Weighted clusters for the spin-1/2 Heisenberg model in a field on the stacked triakis triangular lattice, J = (1, 1, 1, 1), h = 3

Spins 1/2 sit on the infinite stacked triakis triangular lattice (identical layers directly above each other). Its 3D cell has three sites (A, B1, B2), and A(1,0,0) is A shifted by (1,0,0) cells. Each cell's twelve bonds form four symmetry classes:
class 1, J₁ = 1: A–A(1,0,0), A–A(0,1,0), A–A(1,−1,0) (in a layer, making sheets)
class 2, J₂ = 1: A–B1, A–B1(1,0,0), A–B1(0,1,0), A–B2, A–B2(−1,0,0), A–B2(0,−1,0) (in a layer, making sheets)
class 3, J₃ = 1: A–A(0,0,1) (between layers, making chains)
class 4, J₄ = 1: B1–B1(0,0,1), B2–B2(0,0,1) (between layers, making chains)
H = Σ J Sᵢ·Sⱼ − h Σ Sᶻᵢ counts each bond once, with h = 3 and ħ = 1. Bound the ground-state energy per site, e.

Bounds are rounded outwards (lower ones down, upper ones up), and the levels in the term-by-term sum down. Gaps and percentages come from the printed numbers.

Let c₁, c₂, c₃, c₄ be the means of ⟨S·S⟩ over each class and m(A), m(B) those of ⟨Sᶻ⟩ over each letter's sites. Then e = c₁ + 2c₂ + (1/3)c₃ + (2/3)c₄ − m(A) − 2m(B). Let each bond take the field (3/14)|J| from an A site and 0.6 |J| from a B site. One bond splits by its total Sᶻ, with levels −0.75, 0.25, 1/28, 13/28 in classes 1 and 3; −0.25 ± √(0.5² + (27/140)²), −11/70, 23/35 in class 2; −0.75, 0.25, −0.35, 0.85 in class 4. Term by term, e ≥ −2 × 0.75 − 2 × 0.786 = −3.0720.

Any state bounds e from above. These repeat a unit along the given cell vectors, perhaps with commuting or disjoint gates on top, so that interval arithmetic can evaluate them on the infinite lattice.
optimized unit | repeated by | e ≤
six unentangled spins | (1,0,0) (0,1,1) (0,1,−1) | −1.0373
six spins with 24 commuting gates exp(−iθSᶻSᶻ), one a bond, in local axes | (1,0,0) (0,1,1) (0,1,−1) | −1.1141
one 16-site and two 1-site clusters | (1,0,1) (1,−1,−2) (1,−2,1) | −1.0795
one 16-site and two 1-site clusters joined by four 4-site and one 2-site gate | (1,0,1) (1,−1,−2) (1,−2,1) | −1.0979

For Anderson's cluster bound, spread one cell's total couplings, 3 for c₁, 6 for c₂, 1 for c₃, 2 for c₄, −3 for m(A) and −6 for m(B), over the matching terms in a cluster, to make an operator W. Averaged over its symmetry copies, ⟨W⟩ = 3e in the ground state, so e ≥ λ/3 for its lowest eigenvalue λ. The weights can be tuned, and other terms added with weights that cancel over equivalent places, since neither changes that average. These are five of 30 clusters tried with tuned weights, each the best trade-off of bound and simplicity in its size range, except IV, picked as a weaker contrast:
I, a class-4 bond with five of its eight neighbours: B1, B1(0,0,1), A, A(−1,0,0), A(0,−1,0), A(−1,0,1), A(0,−1,1)
II, B1 with its five neighbours and three further sites: B1, A, A(−1,0,0), A(0,−1,0), B2(−1,−1,0), B1(0,0,1), B1(0,0,−1), A(0,0,1), A(0,0,−1)
III, B1 with its five neighbours and six further sites: B1, B1(0,0,1), B1(0,0,−1), A, A(−1,0,0), A(0,−1,0), A(0,0,1), A(0,0,−1), A(−1,0,1), A(−1,0,−1), A(0,−1,1), A(0,−1,−1)
IV, a class-4 bond with its eight neighbours and two further sites: B1, B1(0,0,1), B1(0,0,−1), B1(0,0,2), B1(0,0,−2), B1(0,0,3), A, A(−1,0,0), A(0,−1,0), A(0,0,1), A(−1,0,1), A(0,−1,1)
V, B1 with its five neighbours and eight further sites: B1, A, A(−1,0,0), A(0,−1,0), B2(−1,−1,0), A(−1,−1,0), B1(0,0,1), B1(0,0,−1), A(−1,0,1), A(−1,0,−1), A(0,−1,1), A(0,−1,−1), A(0,0,1), A(0,0,−1)

The table has certified lower bounds on e, with the number of free weights in brackets. The gap is from a row's best bound to the best trial state's energy, relative to that energy's magnitude, 1.1141.
cluster | sites | bonds by class | equal weights | tuned weights | added pair terms | added three-site terms | gap | seconds
I | 7 | 4+5+2+1 | −1.3864 | −1.3373 (7) | −1.3315 (21) | −1.3288 (72) | 19% | 0.8
II | 9 | 3+7+2+2 | −1.4837 | −1.3001 (8) | −1.2907 (20) | −1.2809 (52) | 15% | 3
III | 12 | 9+9+6+2 | −1.2852 | −1.2703 (4) | −1.2700 (10) | −1.2649 (37) | 14% | 12
IV | 12 | 6+6+3+5 | −1.4915 | −1.3114 (4) | −1.2983 (16) | −1.2949 (58) | 16% | 18
V | 14 | 11+12+6+2 | −1.3580 | −1.2463 (16) | −1.2427 (60) | not run | 12% | 23
On V, tuned weights close 46% of the gap from −1.3580 and added pair terms 1.5%. The 9 sites of II beat the 12 of IV by 0.014.

Number the sites of III from 1 to 12. Each row's terms share its weight evenly.
for | terms | equal weight | mean in a ground state of that W | tuned weight
c₁ | 4–5, 4–6, 5–6 | 1 | −0.173 | 2.1
c₁ | 7–9, 7–11, 8–10, 8–12, 9–11, 10–12 | 2 | −0.208 | 0.9
c₂ | 1–4, 1–5, 1–6 | 2 | −0.111 | 3.6
c₂ | 2–7, 2–9, 2–11, 3–8, 3–10, 3–12 | 4 | −0.120 | 2.4
c₃ | 4–7, 4–8, 5–9, 5–10, 6–11, 6–12 | 1 | −0.361 | 1
c₄ | 1–2, 1–3 | 2 | 0.038 | 2
m(A) | 4, 5, 6 | −1 | 0.034 | −1.7
m(A) | 7, 8, 9, 10, 11, 12 | −2 | −0.045 | −1.3
m(B) | 1 | −2 | 0.338 | −3.3
m(B) | 2, 3 | −4 | 0.415 | −2.7
Equal weights let m(B) be 0.338 on site 1 but 0.415 on the equivalent site 2. Tuning gives these two terms the weights −3.3 and −1.4, and both means become 0.405 in a mixture of the tuned W's lowest states. For total Sᶻ = −1, 0, 1, 2, 3, W's lowest levels are −3.4613, −3.7132, −3.8109, −3.8016, −3.6127, and no other sector goes below the least of them. With these rounded weights, interval Cholesky factorization proves W ≥ −3.8110, so e ≥ −1.2704. The table's −1.2703 comes from a separate certificate, with the weights tuned to seven decimals.

The best lower bound is the table's entry for V with added pair terms, whose certificate isn't printed. So −1.2427 ≤ e ≤ −1.1141, which is 0.0768 to 0.2054 below the unentangled state's −1.0373.
uncertified mean | optimum of cluster V | best trial state | difference × coefficient in e
c₁ | −0.1632 | −0.1084 | 0.0548
c₂ | −0.1113 | −0.0597 | 0.1032
c₃ | −0.3393 | −0.2967 | 0.0142
c₄ | 0.0937 | 0.1509 | 0.0381
m(A) | −0.0084 | −0.0004 | −0.0080
m(B) | 0.4073 | 0.4443 | −0.0740
The last column adds up to 0.1283, which differs from cluster V's gap of 0.1286 owing to rounding.

Retuning cluster III, without added terms, at other values of h gives these bounds, beside some of its uncertified means:
h | e ≥ | m(A) | m(B)
0 | −0.9185 | 0.00 | 0.00
1 | −0.9513 | −0.02 | 0.11
2 | −1.0507 | −0.03 | 0.23
4 | −1.5657 | 0.05 | 0.47
5 | −1.9074 | 0.06 | 0.49
7 | −2.6709 | 0.17 | 0.50
Used as a trial state at another h, the original ground state has energy e + (−(1/3)m(A) − (2/3)m(B))(h − 3), which can't be below that row's bound. Since e ≤ −1.1141, h = 7 gives (1/3)m(A) + (2/3)m(B) ≤ (−2.6709 + 1.1141)/(−4) ≤ 0.390 and h = 1 gives (1/3)m(A) + (2/3)m(B) ≥ (−0.9513 + 1.1141)/2 ≥ 0.081.